A one-dimensional mixture of two Bose gases and one Fermi gas with contact repulsion

Spinless particles fill an infinite line, with ħ = 1, total density 1 and pair potentials λc δ(x − x′). We bound the ground-state energy per particle, E, at λ = 0.05, 0.2, 1 and 5.

Species | Density | Mass | c with A | c with B | c with C
A (boson) | 0.1 | 1 | 2 | 1 | 1
B (boson) | 0.3 | 1 | 1 | 8 | 4
C (fermion) | 0.6 | 1 | 1 | 4 | –

Bounds on E and e(γ) are rounded outwards (lower ones down, upper ones up). Gaps come from the printed numbers.

A Lieb–Liniger gas of density n, inverse mass μ and coupling g has the energy density μn³e(γ)/2, with γ = g/(μn). Here e rises from γ at weak coupling to π²/3, and is enclosed from its integral equation, at the unrounded γ. The lowest state of any symmetry is bosonic, so this is a lower bound for any set of species that share μ and g. Split H into such pieces, where the μ's of those that hold a species add to at most its 1/mass, and the g's of those that hold a pair to at most its λc. The pieces' energies add to a lower bound. Like fermions never meet, so their coupling counts as ∞.

λ | Piece | n | μ | g | γ | e(γ) ≥ | Energy
0.05 | ABC | 1 | 0.013 | 0.05 | 3.85 | 1.5522 | 0.01009
0.05 | BC | 0.9 | 0.031 | 0.15 | 5.38 | 1.8287 | 0.02066
0.05 | A | 0.1 | 0.987 | 0.05 | 0.507 | 0.37001 | 0.00018
0.05 | B | 0.3 | 0.956 | 0.2 | 0.697 | 0.48126 | 0.00621
0.05 | C | 0.6 | 0.956 | ∞ | ∞ | 3.2898 | 0.33967
So E ≥ 0.3768.
0.2 | ABC | 1 | 0.053 | 0.2 | 3.77 | 1.536 | 0.0407
0.2 | BC | 0.9 | 0.13 | 0.6 | 5.13 | 1.789 | 0.0848
0.2 | A | 0.1 | 0.947 | 0.2 | 2.11 | 1.088 | 0.0005
0.2 | B | 0.3 | 0.817 | 0.8 | 3.26 | 1.419 | 0.0157
0.2 | C | 0.6 | 0.817 | ∞ | ∞ | 3.289 | 0.2902
So E ≥ 0.431.
1 | ABC | 1 | 0.25 | 1 | 4.00 | 1.584 | 0.198
1 | BC | 0.9 | 0.57 | 3 | 5.85 | 1.897 | 0.394
1 | A | 0.1 | 0.75 | 1 | 13.3 | 2.501 | 0.001
1 | B | 0.3 | 0.18 | 4 | 74.1 | 3.119 | 0.008
1 | C | 0.6 | 0.18 | ∞ | ∞ | 3.289 | 0.064
So E ≥ 0.66.
5 | ABC | 1 | 0.39 | 5 | 12.8 | 2.477 | 0.483
5 | BC | 0.9 | 0.607 | 15 | 27.5 | 2.860 | 0.633
5 | A | 0.1 | 0.61 | 5 | 82.0 | 3.135 | 0.001
5 | B | 0.3 | 0.003 | 20 | 22200 | 3.288 | 0.0001
5 | C | 0.6 | 0.003 | ∞ | ∞ | 3.289 | 0.001
So E ≥ 1.11.

From above, a group of species shares one Lieb–Liniger wavefunction, with μ averaged over its particles and g over its pairs. Groups that overlap are independent, and add the mean field λc n n′ for each two of their species. Separate domains divide the line; n is then the density inside one, and its energy is weighted by its share.

λ | Group | Domain (share) | n | μ | g | γ | e(γ) ≤ | Energy
0.05 | A | 1 (1) | 0.1 | 1 | 0.1 | 1.00 | 0.6393 | 0.00032
0.05 | B | 1 (1) | 0.3 | 1 | 0.4 | 1.33 | 0.7925 | 0.01070
0.05 | C | 1 (1) | 0.6 | 1 | ∞ | ∞ | 3.290 | 0.35532
Mean field adds 0.04050, so E ≤ 0.4069.
0.2 | A | 1 (1) | 0.1 | 1 | 0.4 | 4.00 | 1.585 | 0.0008
0.2 | B | 1 (1) | 0.3 | 1 | 1.6 | 5.33 | 1.823 | 0.0246
0.2 | C | 1 (1) | 0.6 | 1 | ∞ | ∞ | 3.290 | 0.3553
Mean field adds 0.1620, so E ≤ 0.543.
1 | A | 1 (0.72) | 5/36 | 1 | 2 | 14.4 | 2.549 | 0.002
1 | C | 1 (0.72) | 5/6 | 1 | ∞ | ∞ | 3.290 | 0.685
1 | B | 2 (0.28) | 15/14 | 1 | 8 | 7.47 | 2.094 | 0.361
Mean field adds 0.083, so E ≤ 1.14.
5 | A | 1 (0.08) | 1.25 | 1 | 10 | 8.00 | 2.147 | 0.168
5 | B | 2 (0.3) | 1 | 1 | 40 | 40.0 | 2.985 | 0.448
5 | C | 3 (0.62) | 30/31 | 1 | ∞ | ∞ | 3.290 | 0.924
So E ≤ 1.54.

Method | λ = 0.05 | λ = 0.2 | λ = 1 | λ = 5
E ≥, pieces of one species (0.02 s per λ) | 0.3663 | 0.380 | 0.39 | 0.39
E ≥, pieces of up to two species (0.06 s) | 0.3761 | 0.428 | 0.63 | 1.01
E ≥, pieces of up to three species (0.07 s) | 0.3768 | 0.431 | 0.66 | 1.11
E ≤, all independent | 0.4069 | 0.543 | 1.21 | 4.45
E ≤, one group | 1.6450 | 1.645 | 1.65 | 1.65
E ≤, all apart | 0.6301 | 0.883 | 1.28 | 1.54
E ≤, best grouping | 0.4069 | 0.543 | 1.14 | 1.54
best gap/upper bound | 7.4% | 21% | 42% | 28%